Two-electron density-matrix bounds for xenon tetrafluoride (XeF₄), (4e, 4o)

The model geometry is planar D4h, with these bond lengths in Å: each Xe–F 1.92. H is the Coulomb Hamiltonian of 4 electrons in the 4 natural orbitals of a ¹Ag CASSCF/def2-SVP (core potential on Xe) solution, with 29 inner orbitals (8 ag, 2 b₁g, 2 b₂g, 3 b₃g, 5 b₁u, 5 b₂u, 4 b₃u) kept full. This finite model is defined by its integrals in double precision, and its lower bounds say nothing about the continuum.

Orbitals (D2h labels; main atomic weights):
1 (ag): nonbonding; F 2p 95%
2 (ag): σ*(Xe–F); F 2p 75%, Xe 5s 19%
3 (b₁u): σ*(Xe–F1, Xe–F2); Xe 5p 56%, F1/F2 2p 32%
4 (b₂u): σ*(Xe–F3, Xe–F4); Xe 5p 56%, F3/F4 2p 32%

The determinant Φ with occupations |2200⟩ lies at −725.3154 hartree. E is H's lowest singlet eigenvalue, in millihartree (mEh) from there, and −E will be called the correlation energy. How closely does each positivity condition bound E, and what does it forbid?

Energy bounds are rounded outwards (lower ones down, upper ones up). The gaps and percentages that follow come from the printed numbers, and are rounded up where marked ≤ and down where marked ≥.

⟨H⟩ is linear in the one- and two-electron density matrices (the moments), so its minimum under conditions that every state obeys is a lower bound, here certified in interval arithmetic. The minimizing moments are called the optimum. With annihilators a, occupations n = a†a and their total N, ⟨B†B⟩ ≥ 0 for any linear combination B of monomials aa (D), a†a† (Q) or a†a (G). For aaa (T1) or a†aa (T2), the three-electron terms cancel in ⟨B†B + BB†⟩ ≥ 0. The moments are spin-invariant, and obey the sum rules ⟨X(N − 4)⟩ = ⟨XS_z⟩ = 0 for X = 1 or a†a. So the 4 electrons form 3 singlet and 3 triplet pairs, as do the 4 holes. The 35 distinct moments fill blocks of these sizes.
operators | Ag | B₃g | B₁u | B₂u
D, Q, spin 0 | 5 | 1 | 2 | 2
D, Q, spin 1 | 1 | 1 | 2 | 2
G, spin 0 | 6 | 2 | 4 | 4
G, spin 1 | 6 | 2 | 4 | 4
T1, spin 1/2 | 6 | 4 | 5 | 5
T1, spin 3/2 | 0 | 2 | 1 | 1
T2, spin 1/2 | 20 | 12 | 16 | 16
T2, spin 3/2 | 6 | 6 | 6 | 6

H couples Φ by V = 110 mEh to a function with occupations |1120⟩ that lies Δ = 1151 above it, so those two alone reach about Δ/2 − √(V² + Δ²/4) = −10. Full CI (8 ¹Ag functions) gives a state Ψ with the leading weights |2200⟩ 0.945, |1120⟩ 0.012, |1102⟩ 0.012, |2020⟩ 0.011, |2002⟩ 0.011, |0220⟩ 0.0038 and occupations 1.959, 1.929, 0.056, 0.056. Ψ proves E ≤ −55.4039 and is numerically exact, so a lower bound's gap to that is its own slack. Among cheaper upper bounds, CISD (7 functions) gives −54.09.

In the ladder, Pauli caps each spin orbital at one electron. An eigenvalue is the least value of a condition's mean square over B with coefficients of norm 1, and the last column has those below −10⁻⁵ of the next two conditions, at each optimum.
conditions | E ≥ | gap | gap over −E | seconds | eigenvalues
D | −498 | 442.5961 | 799% | 0.01 | Q −1.0, G −2.0
D+Pauli | −498 | 442.5961 | 799% | 0.01 | Q −1.0, G −2.0
DQ | −68.06 | 12.6561 | 23% | 0.01 | G −0.029, T1 −0.029
DG | −55.717 | 0.3131 | 0.57% | 0.02 | Q −0.019, T1 −0.0094
DQG | −55.4268 | 0.0229 | 0.041% | 0.03 | T1 −0.00008, T2 −0.00031
DQG+T1 | −55.4078 | 0.0039 | 0.0070% | 0.04 | T2 −0.00010
DQG+T2 | −55.4040 | 0.0001 | ≤ 0.00019% | 0.05 | –
DQG+T1+T2 | −55.4040 | 0.0001 | ≤ 0.00019% | 0.06 | –

The D+Pauli optimum violates Q, for example on orbitals 1 [nonbonding] and 2 [σ*(Xe–F)]. Take B₁ = a†₂↑a†₂↓ and B₂ = a†₁↑a†₁↓.
rounded mean of | Ψ | D+Pauli
B₁†B₁ = (1−n₂↑)(1−n₂↓) = 1 − n₂↑ − n₂↓ + n₂↑n₂↓ | 0.023 | 0.500
B₂†B₂ = (1−n₁↑)(1−n₁↓) = 1 − n₁↑ − n₁↓ + n₁↑n₁↓ | 0.008 | 0.500
B₁†B₂ = a₂↓a₂↑a†₁↑a†₁↓ = a†₁↑a†₁↓a₂↓a₂↑ | 0.013 | −1.499
In the last column the cross term's size exceeds the Cauchy–Schwarz limit √(0.500×0.500) = 0.500. For B = B₁ + B₂, ⟨B†B⟩ = 0.500 + 0.500 − 2×1.499 = −1.998, against 0.057 in Ψ. In all, Q closes 97% of the D+Pauli gap. Imposing this 2×2 block alone gives E ≥ −292, or 48% of the gain from Q. All of Q on these 2 orbitals gives E ≥ −103.3, or 92% of that gain.

The DQ optimum violates G, for example on orbital 3 [σ*(Xe–F1, Xe–F2)]. For B = a†₃↑a₃↓, B†B = (1−n₃↑)n₃↓ = n₃↓ − n₃↑n₃↓ has the rounded mean 0.000 in Ψ, but −0.014 in that optimum. In all, G closes 99.8% of the DQ gap. Imposing this inequality alone gives E ≥ −58.39, or 77% of the gain from G.

The DG optimum violates Q, for example on orbitals 2 [σ*(Xe–F)], 3 [σ*(Xe–F1, Xe–F2)] and 4 [σ*(Xe–F3, Xe–F4)]. Take B₁ = a†₄↑a†₄↓, B₂ = a†₃↑a†₃↓ and B₃ = a†₂↑a†₂↓.
rounded mean of | Ψ | DG
B₁†B₁ = (1−n₄↑)(1−n₄↓) = 1 − n₄↑ − n₄↓ + n₄↑n₄↓ | 0.972 | 0.972
B₂†B₂ = (1−n₃↑)(1−n₃↓) = 1 − n₃↑ − n₃↓ + n₃↑n₃↓ | 0.972 | 0.972
B₃†B₃ = (1−n₂↑)(1−n₂↓) = 1 − n₂↑ − n₂↓ + n₂↑n₂↓ | 0.023 | 0.017
B₁†B₂ = a₄↓a₄↑a†₃↑a†₃↓ = a†₃↑a†₃↓a₄↓a₄↑ | 0.003 | 0.007
B₁†B₃ = a₄↓a₄↑a†₂↑a†₂↓ = a†₂↑a†₂↓a₄↓a₄↑ | −0.105 | −0.111
B₂†B₃ = a₃↓a₃↑a†₂↑a†₂↓ = a†₂↑a†₂↓a₃↓a₃↑ | −0.105 | −0.111
For B = B₁ + B₂ + 7B₃, the last column gives ⟨B†B⟩ = 0.972 + 0.972 + 49×0.017 + 2×0.007 − 14×0.111 − 14×0.111 = −0.317, against 0.137 in Ψ. In all, Q closes 93% of the DG gap. Imposing this 3×3 block alone gives E ≥ −55.5095, or 72% of the gain from Q. All of Q on these 3 orbitals gives E ≥ −55.5095, or 72% of that gain.

The DQG optimum violates T1, for example on orbitals 1 [nonbonding], 2 [σ*(Xe–F)] and 3 [σ*(Xe–F1, Xe–F2)]. Take B₁ = a₃↑a₁↓a₁↑, B₂ = a₃↑a₂↓a₂↑ and B₃ = a₃↑a₂↑a₁↓ (braces are anticommutators).
rounded mean of | Ψ | DQG
{B₁†, B₁} = n₁↑n₁↓n₃↑ + (1−n₁↑)(1−n₁↓)(1−n₃↑) = 1 − n₁↑ − n₁↓ − n₃↑ + n₁↑n₁↓ + n₁↑n₃↑ + n₁↓n₃↑ | 0.015152 | 0.015711
{B₂†, B₂} = n₂↑n₂↓n₃↑ + (1−n₂↑)(1−n₂↓)(1−n₃↑) | 0.015152 | 0.015689
{B₃†, B₃} = n₁↓n₂↑n₃↑ + (1−n₁↓)(1−n₂↑)(1−n₃↑) | 0.012211 | 0.012274
{B₁†, B₂} = [n₃↑ + (1−n₃↑)]a†₁↑a†₁↓a₂↓a₂↑ = a†₁↑a†₁↓a₂↓a₂↑ | 0.013168 | 0.013712
{B₁†, B₃} = −[n₁↓n₃↑ − (1−n₁↓)(1−n₃↑)]a†₁↑a₂↑ = (1 − n₁↓ − n₃↑)a†₁↑a₂↑ | 0.013150 | 0.013473
{B₂†, B₃} = −[n₂↑n₃↑ − (1−n₂↑)(1−n₃↑)]a†₂↓a₁↓ = (1 − n₂↑ − n₃↑)a†₂↓a₁↓ | 0.013150 | 0.013481
For B = 4B₁ + 4B₂ − 9B₃, the last column gives ⟨B†B + BB†⟩ = 16×0.015711 + 16×0.015689 + 81×0.012274 + 32×0.013712 − 72×0.013473 − 72×0.013481 = −0.005310, against 0.001731 in Ψ. In all, T1 closes 83% of the DQG gap. Imposing this 3×3 block alone gives E ≥ −55.4195, or 38% of the gain from T1. All of T1 on these 3 orbitals gives E ≥ −55.4134, or 71% of that gain.

T2 closes 99.6% of the DQG gap. Its eigenvalue −0.00031 at that optimum belongs to B = 0.40 n₃↓a₂↑ + 0.40 n₄↓a₂↑ + 0.40 n₃↑a₂↑ + 0.40 n₄↑a₂↑ + 0.22 n₃↓a₁↑ + …

T2 closes 97% of the DQG+T1 gap. Its eigenvalue −0.00010 at that optimum belongs to B = 0.40 n₃↑a₂↑ + 0.40 n₃↓a₂↑ + 0.40 n₄↑a₂↑ + 0.40 n₄↓a₂↑ − 0.22 a†₁↓a₂↓a₁↑ + …

The optima's moments, here and above, are uncertified. In this selection, n with no arrow counts both spins, and S is an orbital's spin.
rounded mean of | Ψ | DQG+T1+T2 | DQG+T1 | DQG | DQ
n₁ | 1.959 | 1.959 | 1.959 | 1.959 | 1.943
n₂ | 1.929 | 1.929 | 1.929 | 1.929 | 1.943
n₃, n₄ | 0.056 | 0.056 | 0.056 | 0.056 | 0.057
a†₃↑a†₃↓a₂↓a₂↑ | −0.105 | −0.105 | −0.105 | −0.106 | −0.106
a†₃↑a†₃↓a₁↓a₁↑ | −0.063 | −0.063 | −0.063 | −0.064 | −0.106
a†₂↑a†₂↓a₁↓a₁↑ | 0.013 | 0.013 | 0.013 | 0.014 | 0.023
S₁·S₂ | −0.018 | −0.018 | −0.019 | −0.018 | −0.030

So −55.4040 ≤ E ≤ −55.4039. CISD provably holds at least 54.09/55.4268 ≥ 97.5% of the correlation energy by DQG, and 54.09/55.4040 ≥ 97.6% by DQG+T1+T2.